Moment hierarchy for the spin-1 Heisenberg model on the kisrhombille lattice, J = (1, 1, 1)

Spins 1 sit on the infinite kisrhombille lattice (the dual of the tiling 4.6.12). Its 2D cell has six sites (A, B1, B2, C1 to C3), and B1(−1,0) is B1 shifted by (−1,0) cells. Each cell's 18 bonds form three symmetry classes:
class 1, J₁ = 1: A–B1, A–B1(−1,0), A–B1(−1,1), A–B2, A–B2(0,1), A–B2(−1,1) (making a connected net)
class 2, J₂ = 1: B1–C1, B1–C2, B1–C3(1,0), B2–C1, B2–C2(0,−1), B2–C3 (making a connected net)
class 3, J₃ = 1: A–C1, A–C1(−1,1), A–C2, A–C2(−1,0), A–C3, A–C3(0,1) (making a connected net)
H = Σ J Sᵢ·Sⱼ counts each bond once, with ħ = 1. Bound the ground-state energy per site, e.

Bounds and proved ranges are rounded outwards (lower ends down, upper ends up), and a tiny safety margin can shift even round values. Gaps and percentages come from the printed numbers.

Let c₁, c₂, c₃ be the means of ⟨S·S⟩ over each class. Then e = c₁ + c₂ + c₃. Squares give a first bound. Their four-spin terms cancel by S×S = iS, and an unbonded pair is given its extreme S·S.
Let S be C1's spin, and L₂ the sum over B1, B2 and L₃ the sum over A, A(1,−1). For U = −2.5 S − L₂ − L₃ + iS×(L₂ + L₃) and V = 2.5 + S·(L₂ + L₃),
  0 ≤ U†·U + V² = 18.75 + 12S·L₂ + 12S·L₃ + 3L₂² + 6L₂·L₃ + 3L₃².
On average S·L₂ = 2c₂, S·L₃ = 2c₃, L₂² ≤ 6, L₂·L₃ = 4c₁ and L₃² ≤ 6, so 24c₁ + 24c₂ + 24c₃ ≥ −54.75.
Multiplying by 1/24 gives e ≥ −2.2813.

Any state bounds e from above. These repeat a unit along the given cell vectors, perhaps with commuting or disjoint gates on top, so that interval arithmetic can evaluate them on the infinite lattice.
optimized unit | repeated by | e ≤
six unentangled spins | (1,0) (0,1) | −1.5 + 10⁻⁶
six spins with 18 commuting gates exp(−iθSᶻSᶻ), one a bond, in local axes | (1,0) (0,1) | −1.7317
one 10-site and one 8-site cluster | (1,0) (1,−3) | −1.6725
one 10-site and one 8-site cluster joined by five 3-site gates | (1,0) (1,−3) | −1.7450

The matrix ⟨P†Q⟩ over any list of operators is positive semidefinite in every state. A ground state averaged over symmetries keeps its energy, so entries can be equated under translations and 12 point operations, and many vanish or coincide by spin symmetries and time reversal. Optimizing over the remaining entries, or moments, is a semidefinite program, whose dual certificate is verified in interval arithmetic. Lists are centred on A, B1 and C1, with 1 included, and reach is the sum of an operator's sites' distances from the centre, in bonds. For example, with A, B1, C1 as sites 0 to 2, the matrix's real part, summed over components, includes
P \ Q | S₀ | S₁ | S₂ | iS₀×S₁ | iS₀×S₂
S₀ | 2 | c₁ | c₃ | −c₁ | −c₃
S₁ | c₁ | 2 | c₂ | c₁ | 0
S₂ | c₃ | c₂ | 2 | 0 | c₃
iS₀×S₁ | −c₁ | c₁ | 0 | 4 − c₁ − ⟨(S₀·S₁)²⟩ | 2c₂ − Re⟨(S₀·S₁)(S₀·S₂)⟩
iS₀×S₂ | −c₃ | 0 | c₃ | 2c₂ − Re⟨(S₀·S₁)(S₀·S₂)⟩ | 4 − c₃ − ⟨(S₀·S₂)²⟩

rung | operators added (how many at each centre) | moments | e ≥ | relative gap to −1.7450 | uncertified c₁, c₂, c₃ | seconds
1 | Sᵢ to reach 1 (13+7+5) | 13 | −3.0001 | 72% | −1.00, −1.00, −1.00 | <0.1
2 | Sᵢ to reach 5 (145+127+129) | 173 | −3.0001 | 72% | −1.00, −1.00, −1.00 | 0.6
3 | Sᵢ·Sⱼ on bonds to reach 2 (24+12+8) | 215 | −3.0001 | 72% | −1.00, −1.00, −1.00 | 0.6
4 | Sᵢ×Sⱼ on bonds to reach 3 (48+42+32) | 413 | −2.0093 | 15% | −0.56, −0.78, −0.67 | 1
5 | rank-2 SᵢSⱼ on bonds to reach 2 (24+12+8) | 413 | −2.0093 | 15% | −0.56, −0.78, −0.67 | 2
6 | products of spins two steps apart to reach 2 (198+99+66) | 1340 | −1.8790 | 7.7% | −0.44, −0.85, −0.59 | 4
7 | Sᵢ to reach 6 (181+199+189); Sᵢ·Sⱼ on bonds to reach 4 (60+66+56); Sᵢ×Sⱼ on bonds to reach 5 (108+108+96); rank-2 SᵢSⱼ on bonds to reach 4 (60+66+56); products of spins two steps apart to reach 3 (306+261+186) | 4424 | −1.8779 | 7.6% | −0.43, −0.85, −0.59 | 62
Rank 2 is the symmetric traceless part of the tensor product, and pairs two steps apart get all three products.

Starting from rung 6's −1.8790, each group of operators is either dropped or extended by one shell, and the extensions' gains were used to choose rung 7:
operators | e ≥ if dropped | next reach (how many) | moments | e ≥ if extended
Sᵢ | −2.3965 | 6 (181+199+189) | 1406 | −1.8785
Sᵢ·Sⱼ on bonds | −2.0081 | 3 (48+42+32) | 1558 | −1.8790
Sᵢ×Sⱼ on bonds | −2.0086 | 4 (60+66+56) | 1725 | −1.8790
rank-2 SᵢSⱼ on bonds | −1.8791 | 3 (48+42+32) | 1558 | −1.8790
products of spins two steps apart | −2.0093 | 3 (306+261+186) | 2552 | −1.8790
Dropping Sᵢ costs most, 0.5175 or 386% of that rung's gap. Of the extensions that were run, that of Sᵢ gains most, 0.0005 or 0.37% of that rung's gap.

Rung 7 raises the −2.2813 worked out above to −1.8779, with a separate certificate that isn't printed. So −1.8779 ≤ e ≤ −1.7450, which is 0.2450 to 0.3779 below the unentangled state's −1.5. Minimizing and maximizing a mean under rung 6 and e ≤ −1.7450 bounds it too.
symmetry-averaged mean | rung 7, uncertified | best trial state | proved range
c₁ | −0.434 | −0.406 | −0.910 to 0.249
c₂ | −0.851 | −0.791 | −1.187 to −0.232 (valid, but the solve stopped short)
c₃ | −0.593 | −0.548 | −0.970 to 0.043 (valid, but the solve stopped short)
S·S on A–C1(−1,0) (2 steps) | −0.391 | not run | −0.829 to 0.408
S·S on A–A(1,0) (2 steps) | 0.829 | not run | ≥ 0.056 (valid, but the solve stopped short)
S·S on A–B1(0,1) (3 steps) | −0.361 | not run | −0.942 to 0.467
S·S on A–C1(1,0) (3 steps) | −0.421 | not run | not run
S·S on A–A(1,1) (4 steps) | 0.801 | not run | not run

At other values of J₃, rung 6 and a state with commuting gates, its repeating unit and angles chosen afresh for each row, give these bounds, beside the rung's uncertified means:
J₃ | e ≥ | e ≤ | relative gap | c₁ | c₂ | c₃ | S·S on A–C1(−1,0)
0.25 | −2.0291 | −1.9790 | 2.5% | −1.07 | −1.19 | 0.94 | 0.91
0.5 | −1.8049 | −1.7389 | 3.8% | −1.03 | −1.12 | 0.68 | 0.70
0.75 | −1.7714 | −1.6406 | 8.0% | −0.66 | −0.94 | −0.22 | −0.09
1.25 | −2.0502 | −1.8989 | 8.0% | −0.30 | −0.80 | −0.76 | −0.52
1.5 | −2.2535 | −2.1044 | 7.1% | −0.20 | −0.76 | −0.86 | −0.59
2 | −2.7150 | −2.5739 | 5.5% | −0.04 | −0.73 | −0.97 | −0.67